Particular solutions in a convex quadrilateral

The vertices are A(0, 0), B(3, 0), C(5, 1) and D(0, 1), anticlockwise. Enclose the lowest eigenvalues of the continuum −∇² with hard walls.

Bounds are rounded outwards (lower ones down, upper ones up), and the relative error ε is rounded up.

In polar coordinates about a corner, with θ = 0 on the next side and continuous across the polygon, write [ν] = J_ν(3.27r) sin νθ. If ν is a multiple of 180°/angle, this vanishes on both adjacent sides. The sum u of the terms below solves −∇²u = 3.27²u exactly, and is fitted to be small on the walls. Every fit starts from an accurate finite-element estimate of the level.

corner | angle | terms | r, θ at (1.8, 0.4) | value there
A | 90° | 1.06[2] + 1.54[4] + 0.93[6] + 0.36[8] | 1.844, 12.5° | 0.551
B | 153.43° | 1.1[1.173] − 0.57[2.346] + 0.67[3.519] − 0.34[4.693] + 0.19[5.866] − 0.16[7.039] | 1.265, 135.0° | 0.456
C | 26.57° | 0.02[6.776] | 3.256, 10.6° | 0.001
D | 90° | −0.01[2] − 0.05[6] | 1.897, 71.6° | −0.011

side | u at its midpoint, corner by corner | proved bound on its size along the side
AB | −0.0037 + 0.0064 = 0.0027 | 0.0066
BC | −0.0103 + 0.0034 = −0.0069 | 0.013
CD | −0.1306 + 0.1284 = −0.0022 | 0.0083
DA | −0.0051 + 0.0026 = −0.0025 | 0.0054

On the disc of radius 0.4 about (1.8, 0.4), the angular mean of u is 0.997 J₀(3.27r), whose square integrates to 0.997²π×0.4²(J₀² + J₁²), with J₀ = 0.616 and J₁ = 0.524 at the rim. So ‖u‖ ≥ 0.571. Then ε = (wall maximum)√area/‖u‖ ≤ 0.013√4/0.571 ≤ 0.046, and Moler–Payne puts a level between 3.27²/(1 ± ε), in [10.22, 11.21]. It is λ₁, since finite elements prove λ₂ ≥ 12.8. Longer sums, with the wavenumber refitted, give:

terms | relative error ε | lower | upper | time
16 | 0.019 | 10.46 | 10.88 | 0.2 s
24 | 0.0011 | 10.650 | 10.675 | 0.2 s
32 | 0.00039 | 10.6582 | 10.6666 | 0.3 s
40 | 0.012 | 10.53 | 10.80 | 0.3 s
48 | 0.0049 | 10.61 | 10.72 | 0.4 s

With one corner left out and all 32 terms placed at the others, ε is useless without B (ν = 1.173), 0.00019 without C (ν = 6.776), 3.9×10⁻⁵ without A (ν = 2) and 3.9×10⁻⁵ without D (ν = 2).

Higher levels are enclosed in the same way, and numbered by finite-element bounds on their neighbours.

level | the one before ≤ | the next ≥ | ε, 48 terms | enclosure
2 | 10.7 | 16.5 | 0.0070 | 12.91 to 13.10
3 | 13.1 | 21.3 | 0.11 | 15.1 to 18.9
4 | 16.8 | 26.9 | 0.12 | 19.3 to 24.7